Weighted cluster bounds for the extended Hubbard model on a chain with four-rings and three sites per cell at n = 1

Spin-½ electrons move on an infinite one-dimensional lattice with sites A, B and C in each cell. Each cell's bonds, with the far end's cell offset in brackets, are of four types:
  α: A–C
  β: B–C
  γ: A–B(1), B–A(1)
  δ: B–B(1)
Coordination numbers are 3 for A, 5 for B, and 2 for C.

  H = Σ_bonds [−t T_ij + V q_i q_j] + Σ_sites (U/2) q_i²,

with T_ij = Σ_σ (c†_iσ c_jσ + h.c.) and q_i = n_i − 1. Here t = 1, V = 2 and U = 4. There is n = 1 electron per site, and e is the ground-state energy per site. How well do clusters of 2 to 8 sites bound e from below?

Bounds are rounded outwards (lower ones down, upper ones up), and levels are rounded down unless marked “about”. Unless stated otherwise, gaps and percentages come from the printed numbers.

Single bonds. Sharing each site's terms equally among its bonds writes H as a sum of two-site operators h.
  α, 1 per cell (1 = A, 2 = C): h = −T_12 + 2 q_1 q_2 + (2/3) q_1² + q_2². With N = 0 to 4 electrons the lowest levels are 11/3, 5/6 − (1/6)√37 ≥ −0.1805, −1/6 − (1/6)√145 ≥ −2.1736, 5/6 − (1/6)√37 ≥ −0.1805 and 11/3.
  β, 1 per cell (1 = B, 2 = C): h = −T_12 + 2 q_1 q_2 + 0.4 q_1² + q_2². The levels are 3.4, 0.7 − 0.1√109 ≥ −0.3441, −0.3 − 0.1√409 ≥ −2.3224, 0.7 − 0.1√109 ≥ −0.3441 and 3.4.
  γ, 2 per cell (1 = A, 2 = B): h = −T_12 + 2 q_1 q_2 + (2/3) q_1² + 0.4 q_2². The levels are 46/15, 8/15 − (1/15)√229 ≥ −0.4756, −7/15 − (1/15)√949 ≥ −2.5204, 8/15 − (1/15)√229 ≥ −0.4756 and 46/15.
  δ, 1 per cell (1 = B, 2 = B): h = −T_12 + 2 q_1 q_2 + 0.4(q_1² + q_2²). The levels are 2.8, −0.6, −0.6 − 0.2√109 ≥ −2.6881, −0.6 and 2.8.
The minima add, so e ≥ [−2.1736 − 2.3224 + 2 × (−2.5204) − 2.6881]/3 ≥ −4.0750.

Upper bounds come from trial states. Uncorrelated sites, filled at random so as to minimize just the on-site terms, have energy 0. A Hartree–Fock state in a doubled cell (densities that differ by up to 1.84 on equivalent sites) gives e ≤ −1.7301. Matrix-product states of bond dimension 16 and 40 give e ≤ −1.7325 and −1.7333. A gap is the distance from a lower bound to −1.7333, relative to the energy 1.7333 gained over the uncorrelated sites.

Anderson's clusters. Averaging a ground state over the lattice's symmetries keeps its energy and gives equivalent terms equal means. So if a cluster operator h has the same total coefficient, for each type of term, as one cell of H, then 3e = ⟨h⟩, which is at least the lowest level λ of h over all sectors of particle number and Sᶻ. Particle–hole symmetry makes a chemical potential unnecessary. A cluster's means refer to the lowest state of h, or to a mixture if there are several. Several clusters (I, II, …) may share h, and then their λ add. In equal sharing, each of them counts once for every symmetric copy that it has per cell. The table gives the lower bound on e when each total is shared equally, and when the shares are optimized. Sites are named by position, so B1 is site B of cell 1.
row | sites | shape | bonds | largest sector | equal weights | optimized | gap | seconds
(a) | A0 B0 C0; A0 B0 B1 | path; path | 1α 1β; 1γ 1δ | 9 | −2.6432 | −2.6230 | 51% | <0.1
(b) | A0 B0 C0 B1 | 4-ring | 1α 1β 1γ 1δ | 36 | −2.2940 | −2.2926 | 32% | <0.1
(c) | B0 A1 B1 C1 B2 | three 4-rings | 1α 1β 2γ 2δ | 100 | −1.9668 | −1.9543 | 13% | 0.1
(d) | A0 B0 C0 A1 B1 C1 | two 4-rings | 2α 2β 2γ 1δ | 400 | −1.9684 | −1.9684 | 14% | 0.1
(e) | A0 B0 A1 B1 C1 B2 | three 4-rings, one dangling site | 1α 1β 3γ 2δ | 400 | −1.8793 | −1.8241 | 5.2% | 0.4
(f) | A0 B0 C0 A1 B1 C1 B2 | four 4-rings | 2α 2β 3γ 2δ | 1225 | −1.8837 | −1.8186 | 4.9% | 2
(g) | A0 B0 A1 B1 C1 A2 B2 | three 4-rings, two dangling sites | 1α 1β 4γ 2δ | 1225 | −1.8205 | −1.7618 | 1.6% | 0.8
(h) | B0 A1 B1 C1 A2 B2 C2 B3 | six 4-rings | 2α 2β 4γ 3δ | 4900 | −1.8546 | −1.8088 | 4.4% | 8
With equal weights (d), (f) and (h) each lose to some smaller cluster. Optimized, (f) with 7 sites beats every equal-weight row. At equal size, optimized (g) beats (f) despite having fewer bonds.

Number the sites as listed, from 1. Row (a) has bonds α 13, β 23 in I and γ 13, δ 23 in II. Its optimized weights round to
  h on I = −T_13 − T_23 + 0.67 q_1² + 0.74 q_2² + 2 q_3² + 2 q_1 q_3 + 2 q_2 q_3.
  h on II = −2 T_13 − T_23 + 1.33 q_1² + 0.78 q_2² + 0.48 q_3² + 4 q_1 q_3 + 2 q_2 q_3.
With 0, 1, 2, … electrons the lowest levels are about 7.41, 0.89, −2.360, −2.364, −2.360, 0.89, 7.41 on I; 8.59, 0.48, −5.509, −5.506, −5.509, 0.48, 8.59 on II. The proved minima give e ≥ [−2.3639 − 5.5091]/3 ≥ −2.6244. A separate certificate, not shown, has less rounded coefficients, and its own minima over all particle numbers give −2.6230.

Row (c) has bonds α 24, β 34, γ 12 25, δ 13 35. Its optimized weights round to
  h = −T_24 − T_34 − 2(T_12 + T_25)/2 − (T_13 + T_35)/2 + 2 q_2² + 2.6(q_1² + q_5²)/2 − 0.6 q_3² + 2 q_4² + 2 q_2 q_4 + 2 q_3 q_4 + 4(q_1 q_2 + q_2 q_5)/2 + 2(q_1 q_3 + q_3 q_5)/2.
The levels are about 16.00, 7.15, 1.04, −2.19, −5.863, −5.00, −5.863, −2.19, 1.04, 7.15, 16.00. The proved minimum gives e ≥ −5.8627/3 ≥ −1.9543.

Row (e) has bonds α 35, β 45, γ 14 23 36, δ 24 46. Its optimized weights round to
  h = −T_35 − T_45 − 0.82 T_14 − 1.18(T_23 + T_36)/2 − (T_24 + T_46)/2 + 1.31 q_1² + 0.69 q_3² + 3.79(q_2² + q_6²)/2 − 1.79 q_4² + 2 q_5² + 2 q_3 q_5 + 2 q_4 q_5 + 1.26 q_1 q_4 + 2.74(q_2 q_3 + q_3 q_6)/2 + 2(q_2 q_4 + q_4 q_6)/2.
The levels are about 16.00, 8.90, 3.39, −1.24, −5.472, −5.477, −5.466, −5.477, −5.472, −1.24, 3.39, 8.90, 16.00. The proved minimum gives e ≥ −5.4773/3 ≥ −1.8258. A separate certificate with less rounded coefficients gives −1.8241.

Row (g) has bonds α 35, β 45, γ 14 23 37 46, δ 24 47. In its certificate, h is the sum over rows of the coefficient times the average of the operators.
operators | equal share | mean at equal shares (uncertified) | optimized coefficient, rounded
T_ij on γ bonds, total −2:
  T_14, T_46 | 1/2 | 0.42 | −1.15
  T_23, T_37 | 1/2 | 0.44 | −0.85
q_i² on A, total 2:
  q_1², q_6² | 2/3 | 0.98 | 1.75
  q_3² | 1/3 | 0.84 | 0.25
q_i² on B, total 2:
  q_2², q_7² | 2/3 | 0.96 | 3.25
  q_4² | 1/3 | 0.89 | −1.25
q_i q_j on γ bonds, total 4:
  q_1 q_4, q_4 q_6 | 1/2 | −0.88 | 1.91
  q_2 q_3, q_3 q_7 | 1/2 | −0.82 | 2.09
The terms that leave no choice add −T_35 − T_45 − (T_24 + T_47)/2 + 2 q_5² + 2 q_3 q_5 + 2 q_4 q_5 + 2(q_2 q_4 + q_4 q_7)/2.
The levels are about 16.00, 9.05, 3.01, −1.38, −5.285, −5.286, −5.20, −5.285, −5.20, −5.286, −5.285, −1.38, 3.01, 9.05, 16.00. The proved minimum gives e ≥ −5.2863/3 = −1.7621. A separate certificate with less rounded coefficients gives −1.7618. Equal weights let ⟨q_1²⟩ exceed ⟨q_3²⟩ by 0.14, and the optimum brings both to about 0.84.

Reweighting (g) gains 0.0587, or 67% of its gap at equal weights. By the unrounded bounds of separate runs, reweighting only q_i² gives 93% of that gain, only q_i q_j gives 11% and only T_ij gives under 1%. Reweighting all but q_i² gives 12%, all but q_i q_j gives over 99% and all but T_ij gives 94%.

The gap 0.0285 of (g) splits among the terms of H by the difference of their uncertified means:
term | coefficient per site | mean in the bound | in the best trial state | part of the gap
T_ij on α bonds | −1/3 | 0.90777 | 0.83599 | 0.0239
T_ij on β bonds | −1/3 | 0.49040 | 0.44774 | 0.0142
T_ij on γ bonds | −2/3 | 0.41501 | 0.35643 | 0.0391
T_ij on δ bonds | −1/3 | 0.28305 | 0.24419 | 0.0130
q_i² on A | 2/3 | 0.84481 | 0.87348 | 0.0191
q_i² on B | 2/3 | 0.90395 | 0.92134 | 0.0116
q_i² on C | 2/3 | 0.85344 | 0.87920 | 0.0172
q_i q_j on α bonds | 2/3 | −0.80502 | −0.84383 | −0.0259
q_i q_j on β bonds | 2/3 | −0.78932 | −0.82920 | −0.0266
q_i q_j on γ bonds | 4/3 | −0.78340 | −0.81432 | −0.0412
q_i q_j on δ bonds | 2/3 | −0.82799 | −0.85198 | −0.0160
These approximate parts add up to 0.0284.

Result: −1.7618 ≤ e ≤ −1.7333, a gap of 1.6%. The lower bound comes from the separate certificate for row (g).